Anisotropic Rabi model: fourth level of a sector

A doublet (σz = ±1, σ₊ = σ₋† = |↑⟩⟨↓|) couples to an untruncated oscillator a. In units of a's quantum,
H = a†a + 0.5σz + 1.5(aσ₊ + a†σ₋) + 0.2(a†σ₊ + aσ₋).
Enclose the fourth-lowest eigenvalue E among the states that H connects to |0,↓⟩ (no quanta).

Bounds are rounded outwards (lower ones down, upper ones up). Gaps come from the printed numbers.

aσ₊ annihilates |0,↓⟩, and a†σ₊ and a†σ₋ alternately generate |0,↓⟩, |1,↑⟩, |2,↓⟩, |3,↑⟩, |4,↓⟩, …. In this chain d(n) = ⟨n|H|n⟩ and β(n) = ⟨n−1|H|n⟩², counting sites from 0.
|2j,↓⟩: d(2j) = 2j − 0.5, β(2j) = 2.25(2j).
|2j+1,↑⟩: d(2j+1) = (2j+1) + 0.5 = 2j + 1.5, β(2j+1) = 0.04(2j+1).
Thus d = −0.5, 1.5, 1.5, 3.5, 3.5, 5.5, 5.5, 7.5, … and β = 0, 0.04, 4.5, 0.12, 9, 0.2, 13.5, 0.28, ….

For any weight q > 0, a link can lower the energy by at most qψ(n)² + (β/q)ψ(n−1)², by a completed square. So H ≥ diag R, with R(n) = d(n) − q(n) − β(n+1)/q(n+1) and q(0) = 0. For the tail, q(2j) = 0.5(2j) and q(2j+1) = 0.16(2j+1) give
R(2j) = 2j − 0.5 − 0.5(2j) − 0.25 = j − 0.75,
R(2j+1) = 2j + 1.5 − 0.16(2j+1) − 4.5 = 1.68j − 3.16.
Beyond site 10, R(n) ≥ R(11) = 5.24 ≥ x = 1.796, so there the pivots of H − x, eliminated inwards by p(n) = d(n) − x − β(n+1)/p(n+1), are at least q(n). From q(11) = 1.76, rounding down:
p(10): 7.704 − 0.44/1.76 → 7.454
p(9): 7.704 − 22.5/7.454 → 4.685
p(8): 5.704 − 0.36/4.685 → 5.627
p(7): 5.704 − 18/5.627 → 2.505
p(6): 3.704 − 0.28/2.505 → 3.592
p(5): 3.704 − 13.5/3.592 → −0.055
p(4): 1.704 + 0.2/0.055 → 5.34
p(3): 1.704 − 9/5.34 → 0.018
p(2): −0.296 − 0.12/0.018 → −6.963
p(1): −0.296 + 4.5/6.963 → 0.35
p(0): −2.296 − 0.04/0.35 → −2.411
With three negative pivots, Sylvester's law of inertia allows at most three levels below x, so E ≥ 1.796.

Cutting the chain after site 10 can only raise each level (Ritz). At x = 1.798, rounding up:
p(10): 7.702 → 7.702
p(9): 7.702 − 22.5/7.702 → 4.781
p(8): 5.702 − 0.36/4.781 → 5.627
p(7): 5.702 − 18/5.627 → 2.504
p(6): 3.702 − 0.28/2.504 → 3.591
p(5): 3.702 − 13.5/3.591 → −0.057
p(4): 1.702 + 0.2/0.057 → 5.211
p(3): 1.702 − 9/5.211 → −0.025
p(2): −0.298 + 0.12/0.025 → 4.502
p(1): −0.298 − 4.5/4.502 → −1.297
p(0): −2.298 + 0.04/1.297 → −2.267
Four are negative, so E < 1.798.

Likewise, with more digits and enough sites to converge, for levels 1 to 5:
level | uncoupled | lower | upper
1 | −0.5 | −0.7357 | −0.7356
2 | 1.5 | −0.4223 | −0.4222
3 | 1.5 | 0.4747 | 0.4748
4 | 3.5 | 1.7966 | 1.7967
5 | 3.5 | 3.2260 | 3.2261
Levels 1 and 2 stay at least 0.313 apart.

Levels 3 to 5 have the mean spacing D ≈ 1.38. Each row is a separate certificate, whose pivots keep more digits than the worked ones.
last site kept | lower (pivots) | upper (chain cut there) | gap/D | time
3 | 0.20 (tail) | 3.83 | 2.6 | 4 ms
4 | 0.20 (tail) | 3.63 | 2.5 | 4 ms
6 | 1.72 | 1.86 | 0.10 | 4 ms
8 | 1.7943 | 1.7976 | 0.0024 | 3 ms
10 | 1.796653 | 1.796674 | 1.5e-5 | 4 ms
12 | 1.796668390 | 1.796668441 | 3.7e-8 | 4 ms
(tail): set by the least R further out.

The uncertified eigenvector's largest weights are 47.9% on |6,↓⟩, 45.8% on |5,↑⟩ and 2.2% on |3,↑⟩, with ⟨a†a⟩ ≈ 5.51 and ⟨σz⟩ ≈ 0.004.